Adsorbed layer on the checkerboard lattice, with V₁, V₂, V₃ and V₄

The infinite checkerboard lattice consists of the integer points (x, y) with x + y odd, with metric R² = x² + y². Only symmetries that also keep the grid of points with x and y both even count. Each site has an occupation n = 0 or 1, and H = Σ V nᵢnⱼ, counting each pair once, with couplings labelled by symmetry class. The particles model adatoms on the bridge sites of an fcc(100) face, ignoring any lower symmetry of the substrate.

class | R² | example | pairs per site
1 | 2 | (1,0) to (0,1) | 2
2 | 4 | (−1,0) to (1,0) | 1
3 | 8 | (−1,0) to (1,2) | 2
4 | 10 | (3,0) to (0,1) | 4

Bound the least energy per site E₀ at each coverage θ from 0 to 1/3, for (V₁, V₂, V₃, V₄) = (−8, 2, 3, 9).

With spatial averages θ = ⟨n⟩ and P = ⟨nᵢnⱼ⟩, the energy per site is E = 2V₁P₁ + V₂P₂ + 2V₃P₃ + 4V₄P₄. An inequality that holds in every state of a small cluster can be averaged over all the cluster's symmetry images. That makes it a linear constraint on these moments in any configuration, periodic or not. Below, a, b, c, … are the values on a cluster's sites, in order, and brackets give the classes of their pairs. Coexisting domains of two structures attain the chord between their points (θ, E). Kanamori's method proves a chord to be E₀ by writing E minus the chord as a sum of nonnegative terms.

For (−8, 2, 3, 9), E = −16P₁ + 2P₂ + 6P₃ + 36P₄. A search of periodic cells suggests these structures, with moments (θ, P₁, P₂, P₃, P₄):
I: the empty lattice; (0, 0, 0, 0, 0); E = 0
II: particles only at (1,0), (0,1), (2,1), (1,2), with periods (4,4), (4,−4) (16-site 2√2×2√2 cell); (1/4, 1/8, 0, 0, 0); E = −2
III: particles only where 5x + 3y ≡ 0, 2, 7, 9 mod 15 (30-site cell); (4/15, 2/15, 1/15, 0, 0); E = −2
IV: particles only where x − y ≡ 0 mod 3 (6-site cell); (1/3, 1/6, 0, 1/6, 0); E = −5/3

On the 4-site cluster a (0,−1), b (1,0), c (3,0), d (0,1) [ab, bd in class 1; ad, bc in 2; ac, cd in 4], the integer N = a−b+c+d has ⟨N⟩ = 2θ and ⟨N²⟩ = 4θ − 4P₁ + 4P₄, so N(N−1) ≥ 0 gives L₁ = θ − 2P₁ + 2P₄ ≥ 0.
Chord I–II is exact, as E + 8θ = 8L₁ + 2P₂ + 6P₃ + 20P₄ ≥ 0.
On the 12-site cluster a (0,−1), b (2,−1), c (4,−1), d (1,0), e (3,0), f (0,1), g (4,1), k (1,2), l (3,2), m (0,3), o (2,3), p (4,3), add these lines, whose means follow the arrows:
  d + e + k + l − 2(b + o) − 4(f + g) → −8θ
  −(bd + be + ko + lo) − 3(ad + ce + km + lp) → −16P₁
  2(af + cg + fm + gp) − 2(de + kl) → 4P₂
  2(bf + bg + fo + go) → 8P₃
  3(ae + cd + kp + lm) + 2(ak + bk + bl + cl + dg + dm + do + ef + eo + ep + fl + gk) → 36P₄
  ab + bc + mo + op − 2(dk + el) → 0, in a further class 2′, with R² = 4
  4fg − 2(ac + mp) → 0, in a further class 5′, with R² = 16
Over 2¹² states the least sum is −4, so L₂ = 1 − 2θ − 4P₁ + P₂ + 2P₃ + 9P₄ ≥ 0.
Chord II–III is exact, as E + 2 = 4L₁ + 2L₂ + 2P₃ + 10P₄ ≥ 0.
On a (0,−1), b (2,−1), c (−1,0), d (1,0), e (3,0), f (−2,1), g (0,1), k (2,1), l (4,1), m (−1,2), o (1,2), p (3,2), r (0,3), s (2,3), add:
  4(d + g + k + o) − 2(a + b + c + e + m + p + r + s) → 0
  2(ac + be + mr + ps) − (cg + ek + gm + kp) − 3(ad + bd + or + os) − 5(dg + dk + go + ko) → −28P₁
  −(cd + de + mo + op) → −4P₂
  ak + bg + gs + kr → 4P₃
  4(ao + bo + ck + df + dl + dr + ds + eg + fo + gp + km + lo) + 3(am + bp + cr + es) + 2(ae + bc + ms + pr) → 68P₄
  2(ab + cm + ep + rs) − 4(fg + kl) → 0, in class 2′
Over 2¹⁴ states the least sum is −4, so L₃ = 1 − 7P₁ − P₂ + P₃ + 17P₄ ≥ 0.
Chord III–IV is exact, as E − (5θ − 10/3) = (1/3)L₁ + (8/3)L₂ + (2/3)L₃ ≥ 0.

So at chemical potential μ the ground state has θ = 1/4 for −8 < μ < 0 and θ = 4/15 for 0 < μ < 5. A linear program at fixed θ also bounds E₀, starting from the range that the one-site moment leaves each term alone (Fréchet's inequalities). The table gives its bound at the θ of II, III and IV as larger clusters are admitted, and the worst gap there, relative to the 43/9 by which IV beats a random arrangement with the same θ, which has E = 28/9.

θ | 1/4 | 4/15 | 1/3 | gap
each term alone (Fréchet) | −4 | −64/15 | −16/3 | 77%
plus L on ≤ 4 sites | −2 | −32/15 | −8/3 | 21%
plus L on ≤ 12 sites | −2 | −2 | −2 | 7.0%
plus L on ≤ 14 sites | −2 | −2 | −5/3 | 0

The searches whose results were kept took 2 s.